The order of levels in a linear-plus-quadratic potential in three dimensions

(a) A particle in three dimensions has H = −∇² + V with V = r²/2 − r (ħ²/2m = 1). Let E(n, ℓ) be the level with n radial nodes and angular momentum ℓ ≥ 0. Place E(1, 1) among the nodeless levels E(0, ℓ).
(b) As in (a), with V = r² − r.

Bounds are rounded outwards (lower ones down, upper ones up). Percentages come from the rounded numbers as printed.

(a) Sector ℓ = 1. Writing ψ = rYf(r), with Y a spherical harmonic, makes f a radial function in 5 dimensions, with ∇²f = f″ + 4f′/r and weight r⁴. The harmonic potential V₀ = 49r²/144 has levels eₙ = (7/12)(4n + 5). Since
  V − V₀ + 36/23 = 23r²/144 − r + 36/23 = (23/144)(r − 72/23)² ≥ 0
min–max gives E(1, 1) ≥ 21/4 − 36/23 = 339/92.

Take φ = r³ e^(−5r/2) and the orthogonal χ = (r − 11/5)φ. Matrix elements are taken as (g, Hh) = ∫(g′h′ + Vgh). Averaging over the normalized φ², ⟨rⁿ⁺¹⟩/⟨rⁿ⟩ = (n + 11)/5, so ⟨1/r²⟩ = 5/18, ⟨1/r⟩ = 1/2, ⟨r⟩ = 11/5, ⟨r²⟩ = 132/25, ⟨r³⟩ = 1716/125 and ⟨r⁴⟩ = 24024/625. Then
  (φ, Hφ) = ⟨r²/2 − r + 25/4 − 15/r + 9/r²⟩ = 66/25 − 11/5 + 25/4 − 15/2 + 5/2 = 169/100
  (φ, Hχ) = ⟨r³/2 − 21r²/10 + 169r/20 − 125/4 + 45/r − 99/(5r²)⟩ = 858/125 − 1386/125 + 1859/100 − 125/4 + 45/2 − 11/2 = 29/250
  (χ, Hχ) = ⟨r⁴/2 − 16r³/5 + 1307r²/100 − 2617r/50 + 493/4 − 627/(5r) + 1089/(25r²)⟩ = 12012/625 − 27456/625 + 43131/625 − 28787/250 + 493/4 − 627/10 + 121/10 = 4503/2500
  ‖χ‖² = ⟨r² − 22r/5 + 121/25⟩ = 132/25 − 242/25 + 121/25 = 11/25
The Ritz values solve (E − 169/100)(E − 4503/1100) = 841/27500, so E(0, 1) ≤ 3181/1100 − √((661/550)² + 841/27500) < 1.68 and E(1, 1) ≤ 3181/1100 + √((661/550)² + 841/27500) < 4.11.

Sector ℓ = 2, where ψ = r²f(r) times a harmonic and the weight is r⁶. The state f = e^(−a²r²/2) has ⟨rⁿ⁺²⟩/⟨rⁿ⟩ = (n + 7)/(2a²) and ⟨r⟩ = 16/(5√π·a), and kinetic energy 7a²/2. So ⟨H⟩ = 7a²/2 + 7/(4a²) − 16/(5√π·a), which has a minimum near a = 0.745, and a = 3/4 gives E(0, 2) ≤ 63/32 + 28/9 − 64/(15√π) < 2.68.

Sector ℓ = 4, where ψ = r⁴f(r) times a harmonic and the weight is r¹⁰. Here H ≥ inf U with U = V + div W − W² and div W = W′ + 10W/r. For W = 7r/12,
  div W = 77/12 and W² = 49r²/144
  U = 23r²/144 − r + 77/12
  U − 97/20 = 23r²/144 − r + 47/30 = (23/144)(r − 72/23)² + 1/690 ≥ 0
so E(0, 4) ≥ 97/20 = 4.85.

So E(0, 2) < E(1, 1) < E(0, 4), with 3.68 ≤ E(1, 1) ≤ 4.11, a width of 19% of its numerical height above E(0, 1). These bounds don't place E(0, 3). Numerically (uncertified), E(1, 1) ≈ 3.922, E(0, 1) ≈ 1.613, E(0, 2) ≈ 2.669, E(0, 3) ≈ 3.777 and E(0, 4) ≈ 4.919.

(b) Sector ℓ = 1. Writing ψ = rYf(r), with Y a spherical harmonic, makes f a radial function in 5 dimensions, with ∇²f = f″ + 4f′/r and weight r⁴. Let ξ = P exp(−∫W dr) have one node. States that vanish at ξ's node form a subspace of codimension one, on which Barta's argument works on each side, so E(1, 1) ≥ inf U with U = Hξ/ξ = V + div W − W² + (2WP′ − ∇²P)/P and div W = W′ + 4W/r. W is chosen to cancel the pole, and primes mean d/dr. Take P = r − 17/10 and W = r − 89/170. Then
  2WP′ − ∇²P = 2r − 89/85 − 4/r = (2 + 40/(17r))(r − 17/10)
  V + div W − W² = 4r/85 + 136579/28900 − 178/(85r)
  U = 4r/85 + 194379/28900 + 22/(85r)
  r(U − 347/50) = 4r²/85 − 6187r/28900 + 22/85 = (4/85)(r − 7/3)² + 479r/86700 + 2/765 ≥ 0
so E(1, 1) ≥ 347/50 = 6.94.

Take φ = r^(5/2) e^(−3r) and the orthogonal χ = (r − 5/3)φ. Averaging over the normalized φ², ⟨rⁿ⁺¹⟩/⟨rⁿ⟩ = (n + 10)/6, so ⟨1/r²⟩ = 1/2, ⟨1/r⟩ = 2/3, ⟨r⟩ = 5/3, ⟨r²⟩ = 55/18, ⟨r³⟩ = 55/9 and ⟨r⁴⟩ = 715/54. Then
  (φ, Hφ) = ⟨r² − r + 9 − 15/r + 25/(4r²)⟩ = 55/18 − 5/3 + 9 − 10 + 25/8 = 253/72
  (φ, Hχ) = ⟨r³ − 8r²/3 + 32r/3 − 33 + 135/(4r) − 125/(12r²)⟩ = 55/9 − 220/27 + 160/9 − 33 + 45/2 − 125/24 = 7/216
  (χ, Hχ) = ⟨r⁴ − 13r³/3 + 136r²/9 − 484r/9 + 389/4 − 425/(6r) + 625/(36r²)⟩ = 715/54 − 715/27 + 3740/81 − 2420/27 + 389/4 − 425/9 + 625/72 = 1303/648
  ‖χ‖² = ⟨r² − 10r/3 + 25/9⟩ = 55/18 − 50/9 + 25/9 = 5/18
The Ritz values solve (E − 253/72)(E − 1303/180) = 49/12960, so E(0, 1) ≤ 3871/720 − √((149/80)² + 49/12960) < 3.513 and E(1, 1) ≤ 3871/720 + √((149/80)² + 49/12960) < 7.240.

Sector ℓ = 3, where ψ = r³f(r) times a harmonic and the weight is r⁸. The state f = e^(−a²r²/2) has ⟨rⁿ⁺²⟩/⟨rⁿ⟩ = (n + 9)/(2a²) and ⟨r⟩ = 128/(35√π·a), and kinetic energy 9a²/2. So ⟨H⟩ = 9a²/2 + 9/(2a²) − 128/(35√π·a), which has a minimum near a = 0.941, and a = 11/12 gives E(0, 3) ≤ 121/32 + 648/121 − 1536/(385√π) < 6.886.

Sector ℓ = 4, where ψ = r⁴f(r) times a harmonic and the weight is r¹⁰. Here H ≥ inf U with U = V + div W − W² and div W = W′ + 10W/r. For W = 9r/10,
  div W = 99/10 and W² = 81r²/100
  U = 19r²/100 − r + 99/10
  U − 429/50 = 19r²/100 − r + 33/25 = (19/100)(r − 50/19)² + 2/475 ≥ 0
so E(0, 4) ≥ 429/50 = 8.58.

So E(0, 3) < E(1, 1) < E(0, 4), with 6.940 ≤ E(1, 1) ≤ 7.240, a width of 8.4% of its numerical height above E(0, 1). Numerically (uncertified), E(1, 1) ≈ 6.9885, E(0, 1) ≈ 3.4328, E(0, 3) ≈ 6.8730 and E(0, 4) ≈ 8.6437.